Three lower bounds compared for a particle on the 3-sphere

(a) A particle on the unit 3-sphere has H = −∇² + V with V = −4 cos θ + cos³θ (ħ²/2m = 1), where θ is the angle from a pole. E₀ is its lowest energy. Bound E₀ by a solvable potential, by a factorization and by Temple's inequality.
(b) As in (a), with V = −4 cos θ + 2 cos³θ.

Bounds are rounded outwards (lower ones down, upper ones up), and energy variances are rounded up. Gaps, percentages and ratios of misses come from the rounded numbers as printed.

(a) The ground state has no node, so work among functions of θ alone. Here ∇²ψ = ψ″ + 2ψ′ cot θ, with weight sin²θ. With c = cos θ ∈ [−1, 1], V = c³ − 4c.

Without V, level n is n(n + 2). Since
  V + 3 = c³ − 4c + 3 = (1 − c)[(1 − c)(c + 2) + 1] ≥ 0
min–max gives E₀ ≥ −3.

For real W(θ), integrating ‖ψ′ + Wψ‖² by parts gives H = A†A + U, with A = d/dθ + W and U = V + div W − W², where div W = W′ + 2W cot θ. As A†A ≥ 0, E₀ ≥ inf U, and a number lies under U if the difference can be written with no negative term. With W = (bc + a) sin θ, U = b²c⁴ + (2ab + 1)c³ + (a² − b² + 4b)c² + (−2ab + 3a − 4)c − a² − b, and inf U is largest near a = 1.03 and b = −0.276. For W = (26/25 − 13c/50) sin θ,
  div W = −26c²/25 + 78c/25 + 13/50 and W² = −169c⁴/2500 + 338c³/625 − 507c²/500 − 338c/625 + 676/625
  U = 169c⁴/2500 + 287c³/625 − 13c²/500 − 212c/625 − 1027/1250
  U + 469/500 = (c − 1/2)²[(c + 1)(169c/2500 + 287/625) + 2119/770000] + (169/7700)(c − 53/260)² ≥ 0
so E₀ ≥ −469/500 = −0.938.

Let E₁ be the next level in this sector. Without V, level n is n(n + 2). Since
  V + 3 = c³ − 4c + 3 = (1 − c)[(1 − c)(c + 2) + 1] ≥ 0
min–max gives E₁ ≥ 3 − 3 = 0. If E₁ ≥ ρ, then (H − E₀)(H − ρ) ≥ 0, so a state of mean energy η < ρ and variance σ² gives Temple's bounds η − σ²/(ρ − η) ≤ E₀ ≤ η.

For ψ = 1 + 11c/10 + 2c²/5, (H + 1)ψ = 2c⁵/5 + 11c⁴/10 − 3c³/5 − 4c²/5 + 2c/5 + 1/5. Averaging over the normalized measure, ⟨cⁿ⁺²⟩/⟨cⁿ⟩ = (n + 1)/(n + 4) and odd moments vanish, so ⟨c²⟩ = 1/4, ⟨c⁴⟩ = 1/8, ⟨c⁶⟩ = 5/64, ⟨c⁸⟩ = 7/128 and ⟨c¹⁰⟩ = 21/512. Then
  ‖ψ‖² = ⟨4c⁴/25 + 22c³/25 + 201c²/100 + 11c/5 + 1⟩ = 1/50 + 201/400 + 1 = 609/400
  (ψ, (H + 1)ψ) = ⟨4c⁷/25 + 22c⁶/25 + 137c⁵/100 + 3c⁴/25 − 33c³/25 − 7c²/25 + 31c/50 + 1/5⟩ = 11/160 + 3/200 − 7/100 + 1/5 = 171/800
  ‖(H + 1)ψ‖² = ⟨4c¹⁰/25 + 22c⁹/25 + 73c⁸/100 − 49c⁷/25 − 27c⁶/25 + 2c⁵ + 3c⁴/5 − 22c³/25 − 4c²/25 + 4c/25 + 1/25⟩ = 21/3200 + 511/12800 − 27/320 + 3/40 − 1/25 + 1/25 = 19/512
so η = −1 + (171/800)/(609/400) = −349/406 and σ² = (19/512)/(609/400) − (57/406)² < 0.00467. Thus E₀ ≥ −349/406 − 0.00467/(349/406) > −0.8651.

So −0.8651 ≤ E₀ ≤ −0.8596, a gap of 0.26% of the zero-point energy (2.14). Numerically (uncertified) E₀ ≈ −0.85997. On the same scale the lower bounds −3.0000, −0.9380 and −0.8651 miss it by 100%, 3.6% and 0.24%, and the upper by 0.017%. Here Temple's inequality comes 0.07803/0.00513 ≈ 15 times closer than the factorization.

(b) With c = cos θ ∈ [−1, 1], V = 2c³ − 4c.

Without V, level n is n(n + 2). Since
  V + 11/5 = 2c³ − 4c + 11/5 = (c − 4/5)²(2c + 44/15) + (4/15)(c − 11/10)² ≥ 0
min–max gives E₀ ≥ −11/5.

With W = (bc² + a) sin θ, U = b²c⁶ + (2ab − b²)c⁴ + (5b + 2)c³ + (a² − 2ab)c² + (3a − 2b − 4)c − a², and inf U is largest near a = 0.825 and b = −0.417. For W = (13/16 − 3c²/8) sin θ,
  div W = 51c/16 − 15c³/8 and W² = −9c⁶/64 + 3c⁴/4 − 325c²/256 + 169/256
  U = 9c⁶/64 − 3c⁴/4 + c³/8 + 325c²/256 − 13c/16 − 169/256
  U + 13/16 = (c − 1/3)²[(9/64)c²(c + 1/3)² + (1 − c)(23c/32 + 103/96) + 53/2304] + (1/64)(c − 49/36)² + 5/3072 ≥ 0
so E₀ ≥ −13/16 > −0.813.

Without V, level n is n(n + 2). Since
  V + 11/5 = 2c³ − 4c + 11/5 = (c − 4/5)²(2c + 44/15) + (4/15)(c − 11/10)² ≥ 0
min–max gives E₁ ≥ 3 − 11/5 = 4/5.

For ψ = 1 + c + c²/4, (H + 1)ψ = c⁵/2 + 2c⁴ + c³ − 7c²/4 + 1/2. Averaging over the normalized measure, ⟨cⁿ⁺²⟩/⟨cⁿ⟩ = (n + 1)/(n + 4) and odd moments vanish, so ⟨c²⟩ = 1/4, ⟨c⁴⟩ = 1/8, ⟨c⁶⟩ = 5/64, ⟨c⁸⟩ = 7/128 and ⟨c¹⁰⟩ = 21/512. Then
  ‖ψ‖² = ⟨c⁴/16 + c³/2 + 3c²/2 + 2c + 1⟩ = 1/128 + 3/8 + 1 = 177/128
  (ψ, (H + 1)ψ) = ⟨c⁷/8 + c⁶ + 11c⁵/4 + 41c⁴/16 − 3c³/4 − 13c²/8 + c/2 + 1/2⟩ = 5/64 + 41/128 − 13/32 + 1/2 = 63/128
  ‖(H + 1)ψ‖² = ⟨c¹⁰/4 + 2c⁹ + 5c⁸ + 9c⁷/4 − 6c⁶ − 3c⁵ + 81c⁴/16 + c³ − 7c²/4 + 1/4⟩ = 21/2048 + 35/128 − 15/32 + 81/128 − 7/16 + 1/4 = 533/2048
so η = −1 + (63/128)/(177/128) = −38/59 and σ² = (533/2048)/(177/128) − (21/59)² < 0.0616. Thus E₀ ≥ −38/59 − 0.0616/(4/5 + 38/59) > −0.687.

So −0.687 ≤ E₀ ≤ −0.644, a gap of 2.8% of the zero-point energy (1.53). Numerically (uncertified) E₀ ≈ −0.6509. On the same scale the lower bounds −2.200, −0.813 and −0.687 miss it by 101%, 11% and 2.4%, and the upper by 0.45%. Here Temple's inequality comes 0.1621/0.0361 ≈ 4.5 times closer than the factorization.